Free energy of a spin-2 Heisenberg cluster of five sites

Quantum spins a, b, c, d, e of size 2 have H = ΣJ S·S′ = a·b + a·d + a·e + b·c + c·d + d·e. With ħ and Boltzmann's constant 1, bound F = −T ln Z at T = 5.

Bounds are rounded outwards (lower ones down, upper ones up), and the gaps between them come from the printed numbers.

There are 5⁵ = 3125 states. With X = S(S + 1) = 6, the means mₙ of Hⁿ over them are m₁ = 0, m₂ = ΣJ²XX′/3 = (6×6²)/3 = 72 and, with one triangle, ade, m₃ = (2/3)ΣΠ(JX) − ΣJ³XX′/6 = (2/3)(216) − 216/6 = 108. Exact integer traces give the next ones as 74736/5, 64668, 23525856/5, 35832972.

Adding angular momenta, b·(a + c) ≥ −10, (a·d + a·e + d·e) ≥ −9 and c·d ≥ −6, so H ≥ −25. Parallel spins give the ceiling 24.

Z/3125 is the mean over the spectrum of φ(x) = exp(−(1/5)x), whose derivatives alternate in sign. A Gauss, Radau or Lobatto rule replaces the spectrum by a few weighted nodes with the same first K moments. It fixes none, one or both of those two ends as nodes, and the others are the roots of an orthogonal polynomial. By Hermite's remainder it overestimates Z if it has a node at −25, and otherwise underestimates it.
K = 2: Radau gives (72/697) φ(−25) + (625/697) φ(72/25) ≈ 15.331 + 0.504, so F ≥ −54.048.
   Radau gives (8/9) φ(−3) + (1/9) φ(24) ≈ 1.6197 + 0.0009, so F ≤ −42.649.
K = 3: Lobatto gives 0.052817 φ(−25) + 0.87967 φ(−15/44) + 0.06751 φ(24) ≈ 7.8387 + 0.9417 + 0.0006, so F ≥ −51.099.
   Gauss, from the roots of 2x² − 3x − 144, gives 0.54402 φ((3 − 3√129)/4) + 0.4560 φ((3 + 3√129)/4) ≈ 2.573 + 0.071, so F ≤ −45.097.
K = 4: Radau, from the roots of 5905x² − 42195x − 329148, gives 0.02174 φ(−25) + 0.66744 φ(−4.7040) + 0.3108 φ(11.85) ≈ 3.2265 + 1.7100 + 0.0291, so F ≥ −48.249.
   Radau, from the roots of 130x² + 694x − 6693, gives 0.3647051 φ(−10.32491) + 0.60386 φ(4.9864) + 0.03143 φ(24) ≈ 2.87576 + 0.22275 + 0.00026, so F ≤ −45.890.
K = 5: Lobatto, from the roots of x² + 0.18589x − 53.241, gives 0.0118332 φ(−25) + 0.493819 φ(−7.3902) + 0.471496 φ(7.2043) + 0.0228520 φ(24) ≈ 1.756 + 2.165 + 0.112 + 0.0002, so F ≥ −47.209.
   Gauss, from the roots of x³ − 3.59030x² − 202.215x + 150.502, gives 0.212873 φ(−12.9381) + 0.6427 φ(0.7366) + 0.1444 φ(15.79) ≈ 2.8308 + 0.5547 + 0.0061, so F ≤ −46.342.
K = 6: Radau, from the roots of x³ − 10.7139x² − 151.312x + 547.574, gives 0.006438 φ(−25) + 0.33063 φ(−9.9704) + 0.5670 φ(3.128) + 0.09590 φ(17.56) ≈ 0.955 + 2.429 + 0.303 + 0.003, so F ≥ −46.765.
   Radau, from the roots of x³ + 6.545750x² − 148.1036x − 371.3490, gives 0.130775 φ(−14.8397) + 0.578290 φ(−2.35083) + 0.275722 φ(10.6448) + 0.0152134 φ(24) ≈ 2.544 + 0.925 + 0.033 + 0.0001, so F ≤ −46.502.

Twenty traces took 7 s. Gaps are relative to −T ln 3125 − F, which is 6.34 at the last row's midpoint, and K = 11 is skipped.
K | F ≥ | F ≤ | gap
6 | −46.765 | −46.502 | 4.1%
7 | −46.628 | −46.557 | 1.1%
8 | −46.593 | −46.574 | 0.30%
9 | −46.5828 | −46.5789 | 0.062%
10 | −46.58088 | −46.58006 | 0.013%
12 | −46.580322 | −46.580295 | 0.00043%
13 | −46.5803058 | −46.5803019 | 6.2×10⁻⁵%
For the lower bound at K = 6, the bond-by-bond floor −36 gives −47.166, and the floor −21.93 from a certified diagonalization gives −46.692.

The susceptibility has χT = tr M²e^(−H/T)/Z, with M = ΣSᶻ. The same rules bound that trace, on the spectrum weighted by M², and it is divided by the opposite bound on Z. The mean of M² over all states is ΣX/3 = 10, that of M²H is (2/9)ΣJXX′ = 48, and higher powers of H give 984, 60504/5, 1310504/5, 22153624/5. With K = 12:
T | F ≥ | F ≤ | χT ≥ | χT ≤
20 | −162.697 | −162.696 | 7.911 | 7.912
10 | −83.874 | −83.873 | 6.358 | 6.359
5 | −46.581 | −46.580 | 4.346 | 4.347
5/2 | −30.79 | −30.77 | 2.55 | 2.59
5/4 | −25.55 | −24.90 | 0.86 | 3.52